Two unequal rooms joined by two doors

The hard box 0 < x < 8, 0 < y < 9 has a thin hard wall at x = 5, open for 0 < y < 2 and 7 < y < 8. Bound the lowest levels of the continuum −∇².

Bounds, including those on the lowest level's shift, are rounded outwards (lower ones down, upper ones up). Gaps, percentages and the shift come from the printed numbers.

Without the wall, the first levels are 145π²/5184 = 0.2761 and 337π²/5184 = 0.6416. With the doors shut, the first is 106π²/2025 = 0.5166311. At energy E, the mode sin qy with q = mπ/9 has κ = √(q² − E), and with unit value at the wall and zero at both ends, its slope drops there by D = κ(coth 5κ + coth 3κ).

Weinstein's method lowers the levels by relaxing ψ = 0 on the wall to the single condition ∫gψ dy = 0. Take g = 12 on (2, 2.25), 7 on (2.25, 6.75), 9 on (6.75, 7), 7 on (8, 8.25) and 1 on (8.25, 9), so that G = ∫g sin qy dy = [12 cos(2q) − 5 cos(9q/4) + 2 cos(27q/4) − 9 cos(7q) + 7 cos(8q) − 6 cos(33q/4) − cos(9q)]/q. At E = 0.51:

m | κ | D | G | G²/D ≤
1 | 0.62302i | −23.70 | 32.529 | −44.64
2 | 0.1504i | 0.4712 | −0.448 | 0.43
3 | 0.76591 | 1.5482 | −3.6360 | 8.54
4 | 1.1998 | 2.401 | −1.865 | 1.45
5 | 1.5925 | 3.185 | −6.311 | 12.51
6 | 1.969 | 3.938 | −2.865 | 2.09
7 | 2.337 | 4.674 | 1.435 | 0.45
8 | 2.6997 | 5.399 | −1.891 | 0.67
9 | 3.0593 | 6.119 | 6.305 | 6.50
10 | 3.417 | 6.834 | −0.024 | 0.01

The later terms add at most 8.36, for a total of at most −3.63. A negative total means that the constraint removes the one level below E, so λ₁ ≥ 0.51. From above, let ψ solve −∇²ψ = Eψ in each room. Across the doors it is piecewise linear, with 0 at the ends and 5 at 1, 6 at 1.5 and 4 at 7.5. Its transform is F = [3 sin(q) + 14 sin(3q/2) − 12 sin(2q) − 8 sin(7q) + 16 sin(15q/2) − 8 sin(8q)]/q². At E = 0.513:

m | κ | D | F | F²D ≤
1 | 0.625422i | −43.38 | 3.563 | −550.7
2 | 0.1600i | 0.4627 | 2.871 | 3.9
3 | 0.76395 | 1.544 | 7.614 | 89.6
4 | 1.1986 | 2.399 | 3.966 | 37.8
5 | 1.5916 | 3.183 | 5.553 | 98.2
6 | 1.968 | 3.936 | 2.961 | 34.6
7 | 2.336 | 4.672 | 0.248 | 0.3
8 | 2.699 | 5.398 | 1.034 | 5.8
9 | 3.059 | 6.118 | −3.040 | 56.6
10 | 3.4164 | 6.833 | −0.378 | 1.0

The later terms add at most 123.6, for a total of at most −99.3. This has the sign of ∫|∇ψ|² − Eψ², so λ₁ ≤ 0.513. With several functions of each kind the sums become matrices, whose negative eigenvalues count the levels. The first row below starts afresh, with a constant g on each piece of wall and a single hat function in each door, and later rows subdivide these, most finely near the wall's tips.

functions g, ψ | λ₁ | λ₂ | λ₃ | λ₄ | λ₁'s gap/shift | time
2, 2 | 0.5094 to 0.5130 | 0.663 to 0.870 | 1.108 to 1.197 | 1.16 to 1.47 | 65% | 0.1 s
9, 6 | 0.51063 to 0.51161 | 0.8584 to 0.8644 | 1.179 to 1.187 | 1.422 to 1.446 | 18% | 0.1 s
18, 13 | 0.51097 to 0.51122 | 0.8617 to 0.8631 | 1.182 to 1.184 | 1.438 to 1.442 | 4.5% | 0.2 s
37, 30 | 0.511084 to 0.511106 | 0.8625 to 0.8627 | 1.182 to 1.183 | 1.440 to 1.441 | 0.40% | 0.3 s

The shift of λ₁ from the shut room is 0.005525 to 0.005548, and the table divides by the first. That is 2.3% of what removing the wall would give, with 33% of it open.